Moment hierarchy for the spin-1/2 anisotropic XY model in a field on the stacked dice lattice, J = (1, 1, 1), η = −0.5, h = 1.2

Spins 1/2 with Pauli matrices X, Y, Z sit on the infinite stacked dice lattice (identical layers directly above each other). Its 3D cell has three sites (A, B1, B2), and B1(1,0,0) is B1 shifted by (1,0,0) cells. Each cell's nine bonds form three symmetry classes:
class 1, J₁ = 1: A–B1, A–B1(1,0,0), A–B1(0,1,0), A–B2, A–B2(−1,0,0), A–B2(0,−1,0) (in a layer, making sheets)
class 2, J₂ = 1: B1–B1(0,0,1), B2–B2(0,0,1) (between layers, making chains)
class 3, J₃ = 1: A–A(0,0,1) (between layers, making chains)
H = Σ J (XᵢXⱼ + η YᵢYⱼ) − h Σ Zᵢ counts each bond once, with η = −0.5 and h = 1.2. Bound the ground-state energy per site, e.

Bounds and proved ranges are rounded outwards (lower ends down, upper ends up). Gaps and percentages come from the printed numbers.

Let x₁, x₂, x₃ be the means of ⟨XX⟩ over each class, y₁, y₂, y₃ those of ⟨YY⟩ over each class and m(A), m(B) those of ⟨Z⟩ over each letter's sites. Then e = 2x₁ + (2/3)x₂ + (1/3)x₃ − y₁ − (1/3)y₂ − (1/6)y₃ − 0.4 m(A) − 0.8 m(B). Squares give a first bound. Products are symmetrized, so that anticommuting strings cancel, and a string outside H is bounded by ±1.
Call A site 0 and B1, B2, B1(1,0,0), B1(0,1,0), B2(−1,0,0), B2(0,−1,0), A(0,0,1), A(0,0,−1) sites 1 to 8, with T₁ = X₀X₁+X₀X₂+X₀X₃+X₀X₄+X₀X₅+X₀X₆, T₂ = X₀X₇+X₀X₈, T₃ = Y₀Y₁+Y₀Y₂+Y₀Y₃+Y₀Y₄+Y₀Y₅+Y₀Y₆, T₄ = Y₀Y₇+Y₀Y₈ and T₅ = Z₀. For V = −3.89 − 0.39 T₁ − 0.42 T₂ + 0.22 T₃ + 0.21 T₄ + T₅,
  0 ≤ V² = 15.1321 + 3.0342 T₁ + 3.2676 T₂ − 1.7116 T₃ − 1.6338 T₄ − 7.78 T₅ + 0.1521 T₁² + 0.3276 T₁T₂ − 0.1716 T₁T₃ − 0.1638 T₁T₄ − 0.78 T₁T₅ + 0.1764 T₂² − 0.1848 T₂T₃ − 0.1764 T₂T₄ − 0.84 T₂T₅ + 0.0484 T₃² + 0.0924 T₃T₄ + 0.44 T₃T₅ + 0.0441 T₄² + 0.42 T₄T₅ + T₅².
On average T₁ = 6x₁, T₂ = 2x₃, T₃ = 6y₁, T₄ = 2y₃, T₅ = m(A), T₁² ≤ 36, T₁T₂ ≤ 12, T₁T₃ ≥ −6, T₁T₄ = 0, T₁T₅ = 0, T₂² ≤ 4, T₂T₃ = 0, T₂T₄ ≥ −2, T₂T₅ = 0, T₃² ≤ 36, T₃T₄ ≤ 12, T₃T₅ = 0, T₄² ≤ 4, T₄T₅ = 0 and T₅² = 1, so 18.2052 x₁ + 6.5352 x₃ − 10.2696 y₁ − 3.2676 y₃ − 7.78 m(A) ≥ −30.6545.
Call B1 site 0 and A, A(−1,0,0), A(0,−1,0), B1(0,0,1), B1(0,0,−1) sites 1 to 5, with T₁ = X₀X₁+X₀X₂+X₀X₃, T₂ = X₀X₄+X₀X₅, T₃ = Y₀Y₁+Y₀Y₂+Y₀Y₃, T₄ = Y₀Y₄+Y₀Y₅ and T₅ = Z₀. For V = −2.6 − 0.43 T₁ − 0.42 T₂ + 0.2 T₃ + 0.21 T₄ + T₅,
  0 ≤ V² = 6.76 + 2.236 T₁ + 2.184 T₂ − 1.04 T₃ − 1.092 T₄ − 5.2 T₅ + 0.1849 T₁² + 0.3612 T₁T₂ − 0.172 T₁T₃ − 0.1806 T₁T₄ − 0.86 T₁T₅ + 0.1764 T₂² − 0.168 T₂T₃ − 0.1764 T₂T₄ − 0.84 T₂T₅ + 0.04 T₃² + 0.084 T₃T₄ + 0.4 T₃T₅ + 0.0441 T₄² + 0.42 T₄T₅ + T₅².
On average T₁ = 3x₁, T₂ = 2x₂, T₃ = 3y₁, T₄ = 2y₂, T₅ = m(B), T₁² ≤ 9, T₁T₂ ≤ 6, T₁T₃ ≥ −3, T₁T₄ = 0, T₁T₅ = 0, T₂² ≤ 4, T₂T₃ = 0, T₂T₄ ≥ −2, T₂T₅ = 0, T₃² ≤ 9, T₃T₄ ≤ 6, T₃T₅ = 0, T₄² ≤ 4, T₄T₅ = 0 and T₅² = 1, so 6.708 x₁ + 4.368 x₂ − 3.12 y₁ − 2.184 y₂ − 5.2 m(B) ≥ −14.2061.
Multiplying by 0.05101 and 0.1526 and adding gives e ≥ −3.73154 + R, with the remainder R = 0.04772 x₁ + 0.00011 x₂ − 0.00003 x₃ − 0.00004 y₁ − 0.00006 y₂ + 0.00002 y₃ − 0.00315 m(A) − 0.00648 m(B) (rounded away from zero). Since x₁ ≥ −1, x₂ ≥ −1, x₃ ≤ 1, y₁ ≤ 1, y₂ ≤ 1, y₃ ≥ −1, m(A) ≤ 1 and m(B) ≤ 1, R ≥ −0.05761. So e ≥ −3.7892.

Any state bounds e from above. These repeat a unit along the given cell vectors, perhaps with commuting or disjoint gates on top, so that interval arithmetic can evaluate them on the infinite lattice.
optimized unit | repeated by | e ≤
six unentangled spins | (1,0,0) (0,1,0) (0,0,2) | −3.1256
six spins with 18 commuting gates exp(−iθSᶻSᶻ), one a bond, in local axes | (1,0,0) (0,1,0) (0,0,2) | −3.1676
one 16-site and one 8-site cluster | (2,−2,0) (1,1,0) (0,0,2) | −3.1474
one 16-site and one 8-site cluster joined by five 4-site and two 2-site gates | (2,−2,0) (1,1,0) (0,0,2) | −3.1596

The matrix ⟨P†Q⟩ over any list of operators is positive semidefinite in every state. A ground state averaged over symmetries keeps its energy, so entries can be equated under translations and 24 point operations, and many vanish or coincide by spin symmetries and time reversal. Optimizing over the remaining entries, or moments, is a semidefinite program, whose dual certificate is verified in interval arithmetic. Lists are centred on A and B1, with 1 included, and reach is the sum of an operator's sites' distances from the centre, in bonds. For example, with A, B1, A(0,0,1), B2 as sites 0 to 3, the matrix's real part includes
P \ Q | X₀ | X₁ | X₂ | iZ₀Y₂ | iZ₀Y₃
X₀ | 1 | x₁ | x₃ | y₃ | y₁
X₁ | x₁ | 1 | ⟨X₁X₂⟩ | 0 | 0
X₂ | x₃ | ⟨X₁X₂⟩ | 1 | −⟨Z₀Z₂⟩ | 0
iZ₀Y₂ | y₃ | 0 | −⟨Z₀Z₂⟩ | 1 | ⟨Y₂Y₃⟩
iZ₀Y₃ | y₁ | 0 | 0 | ⟨Y₂Y₃⟩ | 1

rung | operators added (how many at each centre) | moments | e ≥ | relative gap to −3.1676 | seconds
1 | X, Y, Z to reach 1 (27+18); H's own bond strings to reach 1 (16+10) | 52 | −3.3664 | 6.3% | <0.1
2 | X, Y, Z to reach 3 (219+201); H's own bond strings to reach 3 (92+68) | 686 | −3.3664 | 6.3% | 2
3 | other Pauli strings on bonds to reach 1 (56+35) | 1039 | −3.1782 | 0.33% | 3
4 | X, Y, Z to reach 4 (441+423); other Pauli strings on bonds to reach 3 (322+238) | 2824 | −3.1739 | 0.20% | 37

Starting from rung 3's −3.1782, each group of operators is either dropped or extended by one shell, and the extensions' gains were used to choose rung 4:
operators | e ≥ if dropped | next reach (how many) | moments | e ≥ if extended
X, Y, Z | −3.2293 | 4 (441+423) | 1644 | −3.1765
H's own bond strings | −3.1809 | 5 (264+246) | 1900 | −3.1778
other Pauli strings on bonds | −3.3664 | 3 (322+238) | 2124 | −3.1743
Dropping other Pauli strings on bonds costs most, 0.1882 or 1775% of that rung's gap. Of the extensions that were run, that of other Pauli strings on bonds gains most, 0.0039 or 37% of that rung's gap.

Rung 4 raises the −3.7892 worked out above to −3.1739, with a separate certificate that isn't printed. So −3.1739 ≤ e ≤ −3.1676, which is 0.0420 to 0.0483 below the unentangled state's −3.1256. Diagonalizing 12 sites with periods (1,0,1) (1,−1,−1) (0,1,−2) gives an uncertified −2.1285, which the upper bound rules out for the infinite lattice. Minimizing and maximizing a mean under rung 3 and e ≤ −3.1676 bounds it too.
symmetry-averaged mean | rung 4, uncertified | best trial state | proved range
x₁ | −0.940 | −0.944 | −0.965 to −0.901
x₂ | −0.928 | −0.931 | −0.961 to −0.879
x₃ | −0.955 | −0.959 | not run
y₁ | 0.057 | 0.048 | not run
y₂ | 0.078 | 0.067 | not run
y₃ | 0.046 | 0.038 | not run
m(A) | 0.165 | 0.163 | not run
m(B) | 0.251 | 0.248 | 0.175 to 0.334
XX on A–B1(0,0,1) (2 steps) | 0.934 | not run | 0.891 to 0.963
XX on A–A(1,0,0) (2 steps) | 0.951 | not run | 0.897 to 0.982
XX on A–B1(1,1,0) (3 steps) | −0.933 | not run | −0.963 to −0.886
XX on A–A(1,0,1) (3 steps) | −0.951 | not run | not run
XX on A–B1(1,1,1) (4 steps) | 0.933 | not run | not run

At other values of h, rung 3 and a state with commuting gates, its repeating unit and angles chosen afresh for each row, give these bounds, beside some of the rung's uncertified means:
h | e ≥ | e ≤ | relative gap | m(A) | m(B) | XX on A–B1(0,0,1)
0.45 | −3.0614 | −3.0544 | 0.23% | 0.06 | 0.10 | 0.97
0.7 | −3.0886 | −3.0807 | 0.26% | 0.10 | 0.15 | 0.96
0.95 | −3.1275 | −3.1185 | 0.29% | 0.13 | 0.20 | 0.95
1.45 | −3.2407 | −3.2282 | 0.39% | 0.21 | 0.31 | 0.91
1.7 | −3.3149 | −3.3002 | 0.45% | 0.25 | 0.36 | 0.88
2.2 | −3.4983 | −3.4782 | 0.58% | 0.33 | 0.46 | 0.81